An entropy bound for a polygonal well

(a) A particle in the plane has H = −∇² + N² (ħ²/2m = 1), where N = max[|2x − 3y|, |3x − 3y|, |x + 2y|]. Enclose its lowest energy E₀.
(b) As in (a), with N = max[|y − 6x|, |−x − 2y|, |2x − 3y|, |3x − 3y|].

Bounds are rounded outwards (lower ones down, upper ones up). Percentage gaps come from the rounded numbers as printed.

(a) Cut the polygon N ≤ 1 into triangles from the origin, which come in opposite pairs. Half of the polygon's sides are
  2x − 3y = 1 from (−1/7, −3/7) to (0, −1/3): area 1/42, |∇N|² = 13
  3x − 3y = 1 from (0, −1/3) to (5/9, 2/9): area 5/54, |∇N|² = 18
  x + 2y = 1 from (5/9, 2/9) to (1/7, 3/7): area 13/126, |∇N|² = 5
So its area is A = 2(1/42 + 5/54 + 13/126) = 83/189, and |∇N|² has the mean μ = 2(13/42 + 5/3 + 65/126)/(83/189) = 942/83.

The logarithmic Sobolev inequality and Gibbs's principle give βE₀ ≥ 2 + ln(πβ/Z) for every β > 0, where Z = ∫exp(−βN²) = A/β. The best β makes the right side 2. The logarithmic Sobolev bound is E₀ ≥ 2√(π/A) = 2√(189π/83) = 6√1743·√π/83 > 5.34.

A maximum exceeds an average, so N² ≥ (3/4)(3x − 3y)² + (1/4)(x + 2y)² = 7x² − 25xy/2 + 31y²/4. With that oscillator's matrix M, E₀ ≥ √(tr M + 2√det M) = √(59/4 + 2√(243/16)) = √(59/4 + 9√3/2) > 4.74, which is worse.

The state exp(−aN²/2) has the energy μa + 1/a. The best width of the trial state gives E₀ ≤ 2√μ = 2√(942/83) = 2√78186/83 < 6.74.

So 5.34 ≤ E₀ ≤ 6.74, a gap of 21% of the upper bound. A grid gives about 5.84 (uncertified).

(b) Half of the polygon's sides are
  y − 6x = 1 from (−2/15, 1/5) to (−3/13, −5/13): area 19/390, |∇N|² = 37
  −x − 2y = 1 from (−3/13, −5/13) to (−1/7, −3/7): area 2/91, |∇N|² = 5
  2x − 3y = 1 from (−1/7, −3/7) to (0, −1/3): area 1/42, |∇N|² = 13
  3x − 3y = 1 from (0, −1/3) to (2/15, −1/5): area 1/45, |∇N|² = 18
So its area is A = 2(19/390 + 2/91 + 1/42 + 1/45) = 956/4095, and |∇N|² has the mean μ = 2(703/390 + 10/91 + 13/42 + 2/5)/(956/4095) = 10737/478.

The logarithmic Sobolev bound is E₀ ≥ 2√(π/A) = 2√(4095π/956) = 3√108745·√π/239 > 7.33.

A maximum exceeds an average, so N² ≥ (2/3)(y − 6x)² + (1/3)(3x − 3y)² = 27x² − 14xy + 11y²/3. With that oscillator's matrix M, E₀ ≥ √(tr M + 2√det M) = √(92/3 + 2√50) = √(92/3 + 10√2) > 6.69, which is worse.

The best width of the trial state gives E₀ ≤ 2√μ = 2√(10737/478) = 3√570254/239 < 9.48.

So 7.33 ≤ E₀ ≤ 9.48, a gap of 23% of the upper bound. A grid gives about 8.25 (uncertified).